Excited levels of an attractive power law, bounded by tangent power laws

In the continuum in three dimensions, H = −∇² + V(r) (ħ = 1, mass ½), with V(r) = −1/r^(1/4). A level (n,ℓ) has n radial nodes and angular momentum ℓ. Bound (0,5), (1,4), (0,6), (4,0), (0,8), (3,4), (2,8), (0,12) and (0,20), with errors relative to each level's binding energy.

Bounds are rounded outwards (lower ones down, upper ones up). Errors and gaps come from the printed numbers.

Here V′ = 0.25/r^(5/4) is positive, and V″ = −0.3125/r^(9/4). If V is a convex function of h(r), each tangent c + a h lies below V and bounds every level from below, by min–max. Concavity gives upper bounds. Any contact radius t is valid. The tables round the best t, and give the tangent's a and c, the level in the potential a h, and the bound that results. Errors are measured from the middle of the node count's intervals, in the last table.

For h = −1/r, rV″ + 2V′ = 0.1875/r^(5/4) is positive, so V is convex in h. Then a = 0.25t^(3/4) and c = −0.75/t^(1/4). The Coulomb levels give E ≥ c − 0.25a²/N², with N = n + ℓ + 1. This is best where t³V′ = 0.25t^(7/4) equals 2N².
level | N | t | a | c | level of a h | lower | error
(0,5) | 6 | 25 | 2.795 | −0.33541 | −0.05425 | −0.3897 | 0.79%
(1,4) | 6 | 25 | 2.795 | −0.33541 | −0.05425 | −0.3897 | 2.4%
(0,6) | 7 | 30 | 3.2047 | −0.32047 | −0.05240 | −0.3729 | 0.67%
(4,0) | 5 | 21 | 2.452 | −0.3504 | −0.0601 | −0.411 | 9.4%
(0,8) | 9 | 40 | 3.9764 | −0.29823 | −0.04880 | −0.3471 | 0.54%
(3,4) | 8 | 35 | 3.5974 | −0.3084 | −0.0506 | −0.359 | 4.3%
(2,8) | 11 | 51 | 4.771 | −0.28065 | −0.04703 | −0.3277 | 2.1%
(0,12) | 13 | 62 | 5.524 | −0.26728 | −0.04514 | −0.3125 | 0.38%
(0,20) | 21 | 106 | 8.2588 | −0.233741 | −0.038667 | −0.27241 | 0.22%

For h = r², rV″ − V′ = −0.5625/r^(5/4) is negative, so V is concave in h. Then a = 0.125/t^(9/4) and c = −1.125/t^(1/4). The oscillator gives E ≤ c + M√a, with M = 4n + 2ℓ + 3. This is best where t³V′ = 0.25t^(7/4) equals 0.5M².
level | M | t | a | c | level of a h | upper | error
(0,5) | 13 | 28 | 0.000069311 | −0.48906 | 0.10823 | −0.3808 | 1.5%
(1,4) | 15 | 33 | 0.00004789 | −0.4694 | 0.1038 | −0.365 | 4.1%
(0,6) | 15 | 33 | 0.000047891 | −0.46938 | 0.10380 | −0.3655 | 1.3%
(4,0) | 19 | 43 | 0.00002640 | −0.4393 | 0.0976 | −0.341 | 9.3%
(0,8) | 19 | 43 | 0.00002640 | −0.43932 | 0.09762 | −0.3417 | 1.0%
(3,4) | 23 | 53 | 0.00001649 | −0.4169 | 0.0934 | −0.323 | 6.2%
(2,8) | 27 | 64 | 0.00001079 | −0.3977 | 0.0887 | −0.309 | 3.7%
(0,12) | 27 | 64 | 0.00001079 | −0.39775 | 0.08869 | −0.3090 | 0.74%
(0,20) | 43 | 109 | 3.256×10⁻⁶ | −0.34817 | 0.07759 | −0.2705 | 0.48%

For h = −1/√r, rV″ + 3V′/2 = 0.0625/r^(5/4) is positive, so V is convex in h. Then a = 0.5t^(1/4) and c = −0.5/t^(1/4). By scaling, E ≥ c + ε a^(4/3), where ε is a node-count bound for −∇² − 1/√r.
level | ε | t | a | c | level of a h | lower | error
(0,5) | −0.14131 | 26 | 1.1290504 | −0.221425 | −0.166134 | −0.38756 | 0.23%
(1,4) | −0.13769 | 27 | 1.13975 | −0.21935 | −0.16393 | −0.3833 | 0.69%
(0,6) | −0.12774 | 31 | 1.179806 | −0.211899 | −0.159248 | −0.37115 | 0.20%
(4,0) | −0.13864 | 27 | 1.13975 | −0.21935 | −0.16506 | −0.3845 | 2.3%
(0,8) | −0.1083 | 41 | 1.26522 | −0.197594 | −0.148201 | −0.34580 | 0.16%
(3,4) | −0.11022 | 40 | 1.2574 | −0.19882 | −0.14959 | −0.3485 | 1.2%
(2,8) | −0.09224 | 54 | 1.3554 | −0.18445 | −0.13836 | −0.3229 | 0.65%
(0,12) | −0.084965 | 62 | 1.403033 | −0.178185 | −0.133454 | −0.31164 | 0.11%
(0,20) | −0.061851 | 107 | 1.60811 | −0.155462 | −0.116529 | −0.27200 | 0.070%

For h = ln r, rV″ + V′ = −0.0625/r^(5/4) is negative, so V is concave in h. Then a = 0.25/t^(1/4) and c = −(1 + 0.25 ln(t))/t^(1/4). By scaling, E ≤ c + a[ε − ½ ln a], where ε is a node-count bound for −∇² + ln r.
level | ε | t | a | c | level of a h | upper | error
(0,5) | 2.6727 | 26 | 0.1107125 | −0.803562 | 0.417730 | −0.38583 | 0.22%
(1,4) | 2.7416 | 29 | 0.10773 | −0.79369 | 0.41537 | −0.3783 | 0.62%
(0,6) | 2.822 | 31 | 0.10594966 | −0.787628 | 0.417907 | −0.36972 | 0.19%
(4,0) | 2.83 | 32 | 0.105112 | −0.78474 | 0.41586 | −0.3688 | 1.9%
(0,8) | 3.0668 | 41 | 0.0987971 | −0.762078 | 0.417333 | −0.34474 | 0.15%
(3,4) | 3.1069 | 43 | 0.097628 | −0.75771 | 0.41689 | −0.3408 | 1.0%
(2,8) | 3.3385 | 57 | 0.0909853 | −0.731800 | 0.412803 | −0.3189 | 0.59%
(0,12) | 3.4275 | 63 | 0.0887370 | −0.722598 | 0.411610 | −0.31098 | 0.10%
(0,20) | 3.901 | 108 | 0.0775504 | −0.673303 | 0.401666 | −0.27163 | 0.066%

A validated node count gives the true levels. They are shown with the gap between the best bounds above and the uncertified mean radius:
level | E between | envelope gap | ⟨r⟩
(0,5) | −0.386664 and −0.386663 | 0.45% | 27.2
(1,4) | −0.38066 and −0.38065 | 1.3% | 30.7
(0,6) | −0.370409 and −0.370408 | 0.39% | 32.2
(4,0) | −0.37577 and −0.37576 | 4.2% | 36.0
(0,8) | −0.345248 and −0.345247 | 0.31% | 42.3
(3,4) | −0.34434 and −0.34433 | 2.2% | 48.2
(2,8) | −0.32081 and −0.32080 | 1.2% | 60.5
(0,12) | −0.311305 and −0.311304 | 0.21% | 63.5
(0,20) | −0.271810 and −0.271809 | 0.14% | 109

Of the eight steps between these levels in order of energy, the envelopes prove (0,5) < (1,4), (0,6) < (0,8), (3,4) < (2,8), (2,8) < (0,12) and (0,12) < (0,20). Convexity in −1/r itself (Baumgartner–Grosse–Martin) puts (1,4) above (0,5), in fact by 0.0060. Concavity in r² puts (1,4) below (0,6), in fact by 0.010.